A particle in a wavy disc with the harmonics 3 and 6

A hard wall follows (ρ cos t, ρ sin t), with ρ = 1 + 0.15 cos 3t + 0.05 cos 6t. Bound the lowest eigenvalue λ of the continuum −∇² inside.

Bounds, including those on the sums u and v, are rounded outwards (lower ones down, upper ones up). Percentages come from the printed bounds.

The area is 1.0125π, so Faber–Krahn gives λ ≥ 5.711. In polar coordinates, these two sums solve −∇²ψ = k²ψ exactly, for k = 2.45 and 2.51:

u = J₀(2.45r) + 0.81 J₃(2.45r) cos 3θ + 10 J₆(2.45r) cos 6θ − 1400 J₉(2.45r) cos 9θ
v = J₀(2.51r) + 0.7 J₃(2.51r) cos 3θ + 8.8 J₆(2.51r) cos 6θ − 1200 J₉(2.51r) cos 9θ

Along the part of the wall that symmetry doesn't repeat, with each term rounded to three decimals and left out if that gives zero:

t | r | u on the wall | v on the wall
0° | 1.200 | −0.239 + 0.242 + 0.102 − 0.099 = 0.006 | −0.264 + 0.218 + 0.102 − 0.105 = −0.049
10° | 1.155 | −0.197 + 0.195 + 0.042 = 0.040 | −0.224 + 0.176 + 0.042 = −0.006
20° | 1.050 | −0.084 + 0.093 − 0.025 + 0.031 = 0.015 | −0.113 + 0.085 − 0.025 + 0.033 = −0.020
30° | 0.950 | 0.041 − 0.028 = 0.013 | 0.011 − 0.029 = −0.018
40° | 0.900 | 0.108 − 0.066 − 0.010 − 0.008 = 0.024 | 0.078 − 0.060 − 0.011 − 0.009 = −0.002
50° | 0.895 | 0.114 − 0.113 + 0.010 = 0.011 | 0.085 − 0.103 + 0.010 = −0.008
60° | 0.900 | 0.108 − 0.132 + 0.021 + 0.008 = 0.005 | 0.078 − 0.121 + 0.021 + 0.009 = −0.013

A fine grid with a bound on the second derivative proves u ≥ 0.0044 and v ≤ −0.0017 on the whole wall. As v(0) = 1, a nodal domain of v lies inside, so λ ≤ 2.51² = 6.3001. If u were negative somewhere inside, that nodal domain would have the level 2.45², and so by Faber–Krahn an area of at least 0.9634π. For r ≤ 0.25, |Jₘ(x)| ≤ (x/2)ᵐ/m! gives u ≥ J₀(0.6125) − 0.004 > 0. The remaining area 0.95π is too small. So u is positive, and by Barta λ ≥ 2.45² = 6.0025. Linear programs for the coefficients, which must leave a margin for the gaps in the grid, give:

highest order | lower | upper | gap/upper | time
0 | 4.01 | 7.25 | 45% | 0.2 s
3 | 5.85 | 6.44 | 9.2% | 0.3 s
6 | 5.91 | 6.42 | 7.9% | 0.4 s
12 | 6.141 | 6.201 | 0.97% | 0.6 s
21 | 6.160 | 6.181 | 0.34% | 0.8 s
33 | 6.165 | 6.176 | 0.18% | 1.1 s

The best lower bound, 6.165, beats Faber–Krahn by 7.9%.